Raising a lower bound a few operators at a time: 5 electrons in 7 orbitals of MgGa at 3.70 Å

MgGa, with its nuclei 3.70 Å apart along z. We keep 5 electrons in 7 localized ROHF/def2-SVP orbitals of the doublet, and freeze the other 38. Filled in the mean field: 1 = s(Ga), 2 = s(Mg). Half filled: 3 = px(Ga). Empty: 4 = py(Mg), 5 = px(Mg), 6 = pz(Ga), 7 = pz(Mg).

Let a_p and b_p remove an up and a down electron from orbital p, and E_pq = a_p†a_q + b_p†b_q. Then H = Σ h_pq E_pq + ½ Σ (pq|rs) (E_pq E_rs − δ_qr E_ps) is defined by these rounded integrals, with h_pq = h_qp and (pq|rs) = (qp|rs) = (rs|pq). Any others are set to zero. That can drop small repulsion integrals. With that and the rounding, this H is only a model of the active space. Energies are in millihartree.
h11 = −1388, h22 = −967, h33 = −1027, h44 = −777, h55 = −778, h66 = −1053, h77 = −799, h12 = −42, h16 = 64, h17 = 35, h26 = 53, h27 = −101, h35 = 22, h67 = 37
(11|11) = 366, (11|22) = 147, (11|33) = 301, (11|44) = 132, (11|55) = 137, (11|66) = 326, (11|77) = 148, (22|22) = 275, (22|33) = 141, (22|44) = 254, (22|55) = 251, (22|66) = 155, (22|77) = 258, (33|33) = 284, (33|44) = 129, (33|55) = 136, (33|66) = 267, (33|77) = 141, (44|44) = 258, (44|55) = 226, (44|66) = 139, (44|77) = 231, (55|55) = 252, (55|66) = 143, (55|77) = 229, (66|66) = 320, (66|77) = 154, (77|77) = 263
(12|12) = 3, (13|13) = 61, (15|15) = 3, (16|16) = 70, (17|17) = 6, (23|23) = 3, (24|24) = 55, (25|25) = 53, (26|26) = 13, (27|27) = 56, (35|35) = 8, (36|36) = 16, (37|37) = 2, (45|45) = 14, (46|46) = 3, (47|47) = 15, (56|56) = 4, (57|57) = 14, (67|67) = 2
(11|12) = 6, (11|16) = −4, (11|17) = −29, (11|26) = −34, (11|27) = 32, (11|35) = −29, (11|67) = 6, (22|12) = 3, (22|16) = −28, (22|17) = 10, (22|26) = 25, (22|27) = 8, (22|35) = 16, (33|12) = 5, (33|16) = −6, (33|17) = −20, (33|26) = −25, (33|27) = 29, (33|35) = −24, (33|67) = 4, (44|16) = −23, (44|17) = 9, (44|26) = 25, (44|27) = 4, (44|35) = 14, (55|16) = −22, (55|17) = 8, (55|26) = 23, (55|27) = 3, (55|35) = 17, (66|12) = 7, (66|16) = −2, (66|17) = −21, (66|26) = −31, (66|27) = 33, (66|35) = −21, (66|67) = 5, (77|12) = 3, (77|16) = −29, (77|17) = 10, (77|26) = 19, (77|27) = −2, (77|35) = 13
(12|16) = −13, (12|26) = −2, (12|27) = 8, (13|15) = −12, (13|23) = 3, (13|25) = 8, (13|36) = −2, (13|37) = −4, (13|57) = 5, (14|24) = −2, (15|25) = −3, (16|27) = −10, (16|35) = −6, (16|67) = −3, (17|26) = 5, (17|35) = 5, (17|67) = −2, (23|25) = 8, (23|36) = −4, (23|37) = 2, (23|56) = 2, (23|57) = 2, (24|46) = 12, (25|37) = 4, (25|56) = 12, (26|27) = −6, (26|35) = 7, (27|67) = 5, (34|45) = 2, (36|56) = −3, (36|57) = −2, (37|57) = 3

E₀ is the lowest energy of this finite-basis H for 5 electrons with total spin 1/2. ⟨H⟩ is linear in the moments γ_pq = ⟨E_pq⟩ and Γ(pq|rs) = ⟨E_pq E_rs⟩ − δ_qr γ_ps, the spin-free one- and two-electron reduced density matrices (RDMs). As H is real, we can take the state to be real, with γ_pq = γ_qp and Γ(pq|rs) = Γ(rs|pq) = Γ(qp|sr). Minimizing ⟨H⟩ over all values of the moments that meet a chosen set of necessary conditions is a semidefinite program, and gives a lower bound (the variational 2-RDM method, or bootstrap).

Our operators are the excitations E_pq, the triplet excitations M_pq = √6 b_p†a_q, the singlet pairs S_pq = b_q a_p + b_p a_q, the triplet pairs T_pq = √6 a_q a_p, the hole pairs S† and T†, and c_p = √2 a_p and c†. The square roots only clear fractions. Averaging a state over all directions of its spin leaves γ and Γ unchanged, so we always do so, for trial states too. Then γ and Γ determine the averages of our operators' products. Normal ordering gives
⟨S_pq†S_rs⟩ = Γ(pr|qs) + Γ(ps|qr)
⟨T_pq†T_rs⟩ = Γ(pr|qs) − Γ(ps|qr)

The N-representability conditions that we impose are:
- Sum rules, two for the number of electrons and one for the total spin: Σ γ_pp = 5, Σ_r Γ(pq|rr) = 4γ_pq and Σ Γ(pq|qp) = −4.
- Box bounds: 0 ≤ γ_pp ≤ 2, 0 ≤ Γ(pp|qq) ≤ 4, and any other γ is within ±1 and Γ within ±2.
- ⟨A†A⟩ ≥ 0 for each single operator A above.
- The square O†O has ⟨O†O⟩ ≥ 0 for every real combination O of the operators in a chosen basis, so that their moment matrix ⟨A†B⟩ is positive semidefinite. It has a block for each type of operator, and the constant 1 counts as type E. Complete blocks give the P (S, T), Q (S†, T†) and G (E, M) conditions.

This H is small enough to diagonalize, so we do that first. To make a trial state, we take the main kets of the exact lowest state, and optimize and round their amplitudes. This trial state, which we don't normalize, gives an upper bound. In its kets, pq creates the singlet pair a_p†b_q† + a_q†b_p†, pp creates a_p†b_p†, and a lone p creates a_p†.
ψ = 50|11 22 3⟩ − 8|11 44 3⟩ − 8|11 55 3⟩ − 8|11 77 3⟩ − 6|22 66 3⟩ − 2|11 26 5⟩ + 2|11 67 3⟩ + |11 33 5⟩ − |11 36 2⟩ + |11 37 2⟩ − |11 66 3⟩ − |12 55 3⟩ + |16 22 5⟩ − |17 26 3⟩ − |22 33 5⟩ + |44 66 3⟩ + |55 66 3⟩ + |66 77 3⟩
Its energy is U ≈ −3730.035, and its correlation energy, counted from its first ket, is 36. The orbitals hold 1.97, 1.85, 1.00, 0.05, 0.05, 0.04 and 0.05 electrons, each rounded separately. By the gap we mean U minus the lower bound, and by a gain or loss a rise or fall of the lower bound. We also solve with complete blocks beforehand, and use that bound and E₀ to judge our progress and decide when to stop.

We start with these operators in the basis:
Complete blocks: E, M, S†, T†
The bound is then −3755.96.

At each step we look for single operators or small groups that would rule out the current minimizer, and shortlist them, mainly by cheap estimates that use ψ. We try each candidate by solving again, and keep the one that raises the bound most per operator. Those that we show or work through are picked afterwards: the winner, and a sample that favours large gains and violations. Choices are made before rounding, and ties or very near ties are broken arbitrarily. Gains, losses and computed bounds follow from the rounded gaps, so a very small gain or loss shows as zero. Moments, matrix entries, weights and other diagnostics are each rounded from unrounded values, so they can disagree in the last digits, or show as zero when small. Numbers are computed in floating point unless they are called proved. Proved bounds are rounded outwards, and the windows between them come from the printed numbers, as do percentages. By the minimizer we mean the optimal moments, taken near their analytic centre if they aren't unique.

The dual solution is a certificate: it writes ⟨H⟩ as the bound plus nonnegative terms, such as weighted squares. A term's slack is its value in ψ, so the slacks add up to the gap and show where the bound, or ψ, falls short. In a tight certificate, an operator's square can therefore have a large weight only if the operator nearly annihilates ψ. A certificate's split into squares isn't unique, so squares that we quote in different places can come from different splits.

Step 1. The gap is 25.92. We try 12 candidates, and show 9.
Terms with most slack, taking at most one from each block: the square of S22† + 0.42 S11† + 0.25 S77† + 0.24 S55† + … with weight 16 has 2.8; the square of E57 − 0.92 E36 + 0.91 E25 + 0.79 E23 + … with weight 6.9 has 2.7.
(a) The minimizer has Γ(36|36) = −0.18 (0.00 in ψ; coefficient 16 in ⟨H⟩, counting every term with this moment), Γ(33|33) = 0 and Γ(66|66) = 0. For O = S33 + S66,
⟨O†O⟩ = 2Γ(33|33) + 2Γ(66|66) + 4Γ(36|36) = 0.00 + 0.00 − 0.72 = −0.72, against 0.061 in ψ.
Adding S33 and S66 gains 0.46. The new minimizer satisfies this square mainly by moving Γ(36|36) from −0.18 to 0.
(b) The minimizer has Γ(24|24) = −0.41 (−0.29 in ψ; coefficient 55 in ⟨H⟩), Γ(45|45) = −0.03 (0.05 in ψ; coefficient 14 in ⟨H⟩), Γ(47|47) = −0.03 (0.05 in ψ; coefficient 15 in ⟨H⟩), Γ(22|22) = 1.68, Γ(25|25) = −0.40, Γ(27|27) = −0.40, Γ(44|44) = 0, Γ(55|55) = 0, Γ(57|57) = 0.01 and Γ(77|77) = 0.02. For O = S44 + 0.9 S55 + 0.8 S77 + 0.6 S22,
⟨O†O⟩ = 2Γ(44|44) + 1.62Γ(55|55) + 1.28Γ(77|77) + 0.72Γ(22|22) + 3.6Γ(45|45) + 3.2Γ(47|47) + 2.4Γ(24|24) + 2.88Γ(57|57) + 2.16Γ(25|25) + 1.92Γ(27|27) = 1.24 (diagonal) − 2.79 (cross terms) = −1.55, against 0.11 in ψ.
Adding S22, S44, S55 and S77 gains 9.54.
Gains from other candidates: S22 and S44 → 2.03; S22 and S55 → 1.70; S22 and S77 → 1.43; S33, S44 and S66 → 0.57; S33 and S55 → 0.61; T23, T25 and T36 → 1.05; T26 and T27 → 1.28.
We keep S22, S44, S55 and S77.

Step 2. The gap is 16.38. We try 15 candidates, and show 8.
(a) The minimizer has Γ(25|75) = 0.025 (0.003 in ψ; coefficient 0 in ⟨H⟩) and Γ(27|77) = 0.024 (0.003 in ψ; coefficient −4 in ⟨H⟩). For A = S27, B = S55, C = S77 and D = S22,
⟨A†A⟩ = Γ(22|77) + Γ(27|72) = 0.05
⟨A†B⟩ = 2Γ(25|75) = 0.050, ⟨B†B⟩ = 2Γ(55|55) = 0.13
⟨A†C⟩ = 2Γ(27|77) = 0.049, ⟨B†C⟩ = 2Γ(57|57) = 0.111, ⟨C†C⟩ = 2Γ(77|77) = 0.11
⟨A†D⟩ = 2Γ(22|27) = 0.01, ⟨B†D⟩ = 2Γ(25|25) = −0.66, ⟨C†D⟩ = 2Γ(27|27) = −0.62, ⟨D†D⟩ = 2Γ(22|22) = 3.57
So O = A − B − C − 0.4D has ⟨O†O⟩ = −0.15, against 0.034 in ψ.
Adding S27 gains 0.91.
(b) The minimizer has Γ(35|35) = −0.14 (0.00 in ψ; coefficient 8 in ⟨H⟩), Γ(33|33) = 0 and Γ(55|55) = 0.06. For O = S33 + 0.8 S55,
⟨O†O⟩ = 2Γ(33|33) + 1.28Γ(55|55) + 3.2Γ(35|35) = 0.00 + 0.08 − 0.45 = −0.37, against 0.065 in ψ.
Adding S33 gains 0.67.
Gains from other candidates: S17 → 0.10; S26 → 1.11; S33 and S66 → 1.69; S66 → 0.19; S67 → 0.21; T26 and T27 → 0.24.
We keep S26, which takes a singlet pair from s(Mg) and pz(Ga).

In tables, O combines the new operators, and perhaps some already in the basis, so that its square has a negative average at the minimizer.

Step 3. The gap is 15.27. We try 14 candidates, and show 6.
Slack in each block or other part of the certificate, leaving out any that rounds to zero: box bounds 0.1, single operators 0.8, E 8.1, M 3.8, S 0.4, S† 2.1.
The off-diagonal moments that lower the minimizer's energy most, relative to ψ, are Γ(16|61) = −0.19 (−0.01 in ψ; coefficient 70 in ⟨H⟩), Γ(11|35) = 0.17 (0.00 in ψ; coefficient −58 in ⟨H⟩) and γ26 = −0.06 (0.02 in ψ; coefficient 106 in ⟨H⟩).
The minimizer has Γ(46|47) = −0.034 (−0.012 in ψ; coefficient 0 in ⟨H⟩), Γ(24|24) = −0.324 (−0.294 in ψ; coefficient 55 in ⟨H⟩), Γ(22|22) = 1.80, Γ(26|27) = 0.044, Γ(44|44) = 0.059, Γ(66|77) = 0.02 and Γ(67|76) = 0.02. For O = S44 + 0.7 S67 + 0.2 S22,
⟨O†O⟩ = 2Γ(44|44) + 0.49[Γ(66|77) + Γ(67|76)] + 0.08Γ(22|22) + 2.8Γ(46|47) + 0.8Γ(24|24) + 0.56Γ(26|27) = 0.118 + 0.020 + 0.144 − 0.095 − 0.259 + 0.025 = −0.047, against 0.018 in ψ.
Adding S67 gains 0.08.
Other candidates:
add | O | ⟨O†O⟩ | in ψ | gain
S33 | S33 + 0.8 S55 | −0.38 | 0.065 | 0.67
S33, S66 | S33 + S66 | −0.95 | 0.061 | 1.63
S35 | S55 + 0.9 S35 + 0.2 S22 | −0.10 | 0.027 | 0.72
S66 | S66 − 0.6 S55 | −0.081 | 0.079 | 0.13
T26, T27 | T27 + 0.6 T26 | −0.054 | 0.031 | 0.16
We keep S33 and S66. Since S66 takes an electron from the nearly empty pz(Ga), it nearly annihilates ψ, and its square averages to only 0.058 there. The new certificate has S66 in the square of S33 + 0.51 S66 + 0.35 S77 − 0.17 S44 + …, with weight 3.8, and its cross terms with S66 supply 7.7 of the coefficient 16 of Γ(36|36) in ⟨H⟩.

Step 4. The gap is 13.64. We try 12 candidates, and show 8.
Terms with most slack: the square of E22 + 0.95 E44 + 0.92 E55 − 1.68 + … with weight 99 has 1.8; the square of M44 − 0.95 M26 − 0.91 M12 − 0.89 M22 + … with weight 3.6 has 1.3.
(a) The minimizer has Γ(26|26) = −0.16 (−0.04 in ψ; coefficient 13 in ⟨H⟩), Γ(66|66) = 0.018 (0.029 in ψ), Γ(11|11) = 1.95, Γ(12|12) = 0.02, Γ(16|16) = −0.24 and Γ(22|22) = 1.80. For O = S66 + 0.1 S11 + 0.1 S22,
⟨O†O⟩ = 2Γ(66|66) + 0.02Γ(11|11) + 0.02Γ(22|22) + 0.4Γ(16|16) + 0.4Γ(26|26) + 0.04Γ(12|12) = 0.036 + 0.039 + 0.036 − 0.096 − 0.064 + 0.001 = −0.048, against 0.026 in ψ.
Adding S11 gains 0.31.
(b) The minimizer has Γ(22|67) = −0.151 (0.00 in ψ; coefficient 0 in ⟨H⟩), Γ(26|72) = 0.076 (0.00 in ψ; coefficient −12 in ⟨H⟩), Γ(22|66) = 0.23, Γ(22|77) = 0.076, Γ(26|62) = −0.10 and Γ(27|72) = −0.045. For O = T27 + 0.7 T26,
⟨O†O⟩ = [Γ(22|77) − Γ(27|72)] + 0.49[Γ(22|66) − Γ(26|62)] + 1.4[Γ(22|67) − Γ(26|72)] = 0.121 + 0.162 − 0.318 = −0.035, against 0.042 in ψ.
Adding T26 and T27 gains 0.10.
(c) The minimizer has Γ(33|35) = 0.054 (0.00 in ψ; coefficient −48 in ⟨H⟩), Γ(33|33) = 0.00, Γ(33|55) = 0.02 and Γ(35|53) = 0.02. For O = S33 − 0.8 S35,
⟨O†O⟩ = 2Γ(33|33) + 0.64[Γ(33|55) + Γ(35|53)] − 3.2Γ(33|35) = 0.000 + 0.026 − 0.173 = −0.147, against 0.010 in ψ.
Adding S35 gains 0.57.
Gains from other candidates: S16 → 0.22; S17 → 0.11; S27 → 0.33; S67 → 0.06; T27 and T67 → 0.03.
We keep S35, which takes a singlet pair from px(Ga) and px(Mg). Since S35 takes an electron from the nearly empty px(Mg), it nearly annihilates ψ, and its square averages to only 0.025 there. The new certificate has S35 in the square of S77 − 0.98 S33 + 0.92 S35 + 0.82 S55 + …, with weight 2.9, and its cross terms with S35 supply −10 of the coefficient −48 of Γ(33|35) in ⟨H⟩.

Step 5. The gap is 13.07. We try 30 candidates, and show 11.
(a) The minimizer has Γ(26|26) = −0.17 (−0.04 in ψ; coefficient 13 in ⟨H⟩), Γ(11|11) = 1.95, Γ(12|12) = 0.02, Γ(16|16) = −0.24, Γ(22|22) = 1.80 and Γ(66|66) = 0.024. For O = S66 + 0.1 S11 + 0.1 S22,
⟨O†O⟩ = 2Γ(66|66) + 0.02Γ(11|11) + 0.02Γ(22|22) + 0.4Γ(16|16) + 0.4Γ(26|26) + 0.04Γ(12|12) = 0.048 + 0.039 + 0.036 − 0.096 − 0.068 + 0.001 = −0.040, against 0.026 in ψ.
Adding S11 gains 0.34.
(b) The minimizer has Γ(36|63) = −0.066 (−0.02 in ψ; coefficient 16 in ⟨H⟩), Γ(26|53) = 0.023 (0.001 in ψ; coefficient 14 in ⟨H⟩), Γ(22|55) = 0.007, Γ(23|56) = 0.007, Γ(25|52) = −0.005 and Γ(33|66) = 0.066. For O = S25 − S36,
⟨O†O⟩ = [Γ(22|55) + Γ(25|52)] + [Γ(33|66) + Γ(36|63)] − 2[Γ(23|56) + Γ(26|53)] = 0.002 + 0.000 − 0.060 = −0.058, against 0.020 in ψ.
Adding S25 and S36 gains 0.16, though neither helps alone.
(c) The minimizer has Γ(22|35) = 0.20 (0.00 in ψ; coefficient 32 in ⟨H⟩), Γ(23|52) = −0.10 (0.00 in ψ; coefficient 16 in ⟨H⟩), Γ(22|33) = 1.57 and Γ(23|32) = −0.73. For O = T25 − 0.1 T23,
⟨O†O⟩ = [Γ(22|55) − Γ(25|52)] + 0.01[Γ(22|33) − Γ(23|32)] − 0.2[Γ(22|35) − Γ(23|52)] = 0.012 + 0.023 − 0.060 = −0.025, against 0.038 in ψ.
Adding T23 and T25 gains 0.13.
Gains from other candidates: S23, S36 and S57 → 0.53; S67 → 0.10; T12 and T67 → 0.01; T17 and T35 → 0.01; T23, T25 and T36 → 0.21; T26 and T27 → 0.08; T26 and T67 → 0.01; T35 and T67 → 0.01.
We keep S11, which takes a singlet pair from s(Ga). To see why S66 and S11 go together, note that S66|22 66 3⟩ = S11|11 22 3⟩. These kets have amplitudes −6 and 50 in ψ, so they cancel in S66 + 0.12 S11. Its square averages to 0.0019 in ψ, against 0.058 for S66 alone. The new certificate has S11 in the square of S33 + 0.81 S66 + 0.21 S77 + 0.13 S11 + …, with weight 6.5.

Step 6. The gap is 12.73. We try 29 candidates, and show 11.
(a) The minimizer has Γ(22|35) = 0.19 (0.00 in ψ; coefficient 32 in ⟨H⟩) and Γ(23|52) = −0.09 (0.00 in ψ; coefficient 16 in ⟨H⟩). For A = T25, B = T36 and C = T23,
⟨A†A⟩ = Γ(22|55) − Γ(25|52) = 0.014
⟨A†B⟩ = Γ(23|56) − Γ(26|53) = −0.020, ⟨B†B⟩ = Γ(33|66) − Γ(36|63) = 0.10
⟨A†C⟩ = Γ(22|35) − Γ(23|52) = 0.28, ⟨B†C⟩ = Γ(23|36) − Γ(26|33) = 0.25, ⟨C†C⟩ = Γ(22|33) − Γ(23|32) = 2.37
So O = A + 0.4B − 0.2C has ⟨O†O⟩ = −0.043, against 0.13 in ψ.
Adding T23, T25 and T36 gains 0.19.
(b) The minimizer has Γ(26|76) = −0.023 (0.000 in ψ; coefficient 0 in ⟨H⟩) and Γ(56|56) = 0.030 (0.006 in ψ; coefficient 4 in ⟨H⟩). For A = S66, B = S27, C = S55 and D = S11,
⟨A†A⟩ = 2Γ(66|66) = 0.095
⟨A†B⟩ = 2Γ(26|76) = −0.046, ⟨B†B⟩ = Γ(22|77) + Γ(27|72) = 0.026
⟨A†C⟩ = 2Γ(56|56) = 0.059, ⟨B†C⟩ = 2Γ(25|75) = 0.014, ⟨C†C⟩ = 2Γ(55|55) = 0.12
⟨A†D⟩ = 2Γ(16|16) = −0.50, ⟨B†D⟩ = 2Γ(12|17) = 0.01, ⟨C†D⟩ = 2Γ(15|15) = −0.03, ⟨D†D⟩ = 2Γ(11|11) = 3.90
So O = A + 0.9B − 0.4C + 0.1D has ⟨O†O⟩ = −0.062, against 0.0078 in ψ.
Adding S27 gains 0.33.
Gains from other candidates: S16 → 0.22; S23, S36 and S57 → 0.54; S25, S36 and S57 → 0.51; S36, S37 and S57 → 0.17; S36 and S57 → 0.15; S67 → 0.15; T12 and T67 → 0.00; T26 and T67 → 0.01; T27 and T67 → 0.01.
We keep S27, which takes a singlet pair from s(Mg) and pz(Mg).

Step 7. The gap is 12.40. We try 28 candidates, and show 8.
(a) The minimizer has Γ(23|36) = 0.23 (0.02 in ψ; coefficient −8 in ⟨H⟩), Γ(36|63) = −0.051 (−0.02 in ψ; coefficient 16 in ⟨H⟩), Γ(22|33) = 1.64, Γ(23|32) = −0.78, Γ(26|33) = −0.02 and Γ(33|66) = 0.051. For O = S36 − 0.2 S23,
⟨O†O⟩ = [Γ(33|66) + Γ(36|63)] + 0.04[Γ(22|33) + Γ(23|32)] − 0.4[Γ(23|36) + Γ(26|33)] = 0.000 + 0.034 − 0.084 = −0.050, against 0.040 in ψ.
Adding S23 and S36 gains 0.52, though neither helps alone.
(b) The minimizer has Γ(26|77) = −0.028 (−0.001 in ψ; coefficient 38 in ⟨H⟩) and Γ(67|76) = 0.011 (0.001 in ψ; coefficient 2 in ⟨H⟩). For A = T67, B = T27 and C = T12,
⟨A†A⟩ = Γ(66|77) − Γ(67|76) = 0.001
⟨A†B⟩ = Γ(26|77) − Γ(27|76) = −0.035, ⟨B†B⟩ = Γ(22|77) − Γ(27|72) = 0.09
⟨A†C⟩ = Γ(16|27) − Γ(17|26) = 0.23, ⟨B†C⟩ = Γ(12|27) − Γ(17|22) = −0.05, ⟨C†C⟩ = Γ(11|22) − Γ(12|21) = 5.39
So O = A + 0.3B − 0.04C has ⟨O†O⟩ = −0.020, against 0.0045 in ψ.
Adding T12, T27 and T67 gains 0.02.
Gains from other candidates: S16 → 0.18; S23, S36 and S56 → 0.69; S67 → 0.12; T15, T23 and T25 → 0.13; T23 and T25 → 0.10; T34 and T45 → 0.02.
We keep S23 and S36.

Step 8. The gap is 11.88. We try 32 candidates.
As a check, we then solve for each operator not yet in block S, with these gains: S12 → 0.06; S13 → 0.01; S14 → 0.00; S15 → 0.01; S16 → 0.21; S17 → 0.25; S24 → 0.00; S25 → 0.23; S34 → 0.00; S37 → 0.02; S45 → 0.00; S46 → 0.00; S47 → 0.00; S56 → 0.17; S57 → 0.10; S67 → 0.11.
The best of these is also the best of our candidates. We keep S17, which takes a singlet pair from s(Ga) and pz(Mg).

With 13 operators added, the bound is −3741.67 and the gap is 11.63. We stop here, because little is left to gain in this way.

Gains from completing one block: S → 1.18; T → 0.32.
Completing every block, which gives all of P, Q and G, would leave a gap of 10.26. Adding the T1 and T2 conditions as well, ⟨O†O + OO†⟩ ≥ 0 for every cubic O, would leave 2.556.

A cheaper search takes the candidate with the highest score per operator at each step, without trying the others. Let −v be the lowest eigenvalue that the candidate's block would have at the minimizer, and s the average in ψ of that eigenvector's square. To offset the factors √6, we divide the violations in blocks M, T and T† by 3 before comparing them. From the same start, each score picks up to 13 operators, and stops sooner if it finds no candidate that fits. These are its picks, and the gap after each:
By the violation v: S33 and S66 → 25.46; S55 → 24.82; S44 → 24.53; S22 → 19.27; S77 → 14.69; S35 → 14.04; S26 → 13.07; S11 → 12.73; S67 → 12.58; S27 → 12.28; S36 and S57 → 12.09.
By the relative violation v/(v + s): S24 and S47 → 25.89; S46 → 25.81; S14 → 25.79; T24 and T47 → 25.79; T46 → 25.79; T14 → 25.79; T27 and T67 → 25.45; T26 → 24.31; T16 → 24.23; T12 → 24.20.
By their product v²/(v + s): S33 and S66 → 25.46; S55 → 24.82; S22 and S44 → 19.27; S77 → 14.69; S35 → 14.04; S27 → 13.28; S11 → 12.78; S67 → 12.65; S36 and S57 → 12.40; S25 → 11.96.
The search above left 11.63 after 13 operators.

The sum-of-squares certificate for the conditions that we chose, rounded to rational numbers and verified in exact arithmetic, proves E₀ ≥ −3741.67. These are some of its main squares:
weight | operator | slack
103 | E22 + 0.93 E44 + 0.93 E55 − 1.59 + … | 1.5
80 | S11† + 0.17 S33† − 0.15 S17† + 0.14 S66† + … | 0.4
54 | E16 − 0.36 E27 − 0.15 E12 + 0.15 E61 + … | 0.4
52 | E25 + 0.2 E23 + 0.19 E52 + 0.18 E13 + … | 1.0
28 | S44 + 0.3 S55 + 0.28 S22 + 0.26 S77 + … | 0.1
9.0 | S77 + 0.9 S55 + 0.41 S26 + 0.37 S22 + … | 0.2
Note that S11†|22 66 3⟩ = S66†|11 22 3⟩. These kets have amplitudes −6 and 50 in ψ, so they cancel in S11† + 0.12 S66†. Its square averages to 0.0016 in ψ, against 0.058 for S11† alone.

With the trial state, we have proved −3741.67 ≤ E₀ ≤ −3730.03, a window of 11.64, or 32% of ψ's correlation energy. Our earlier diagonalization gave E₀ ≈ −3731.51, so the lower bound is off by 10.16 and the upper by 1.48.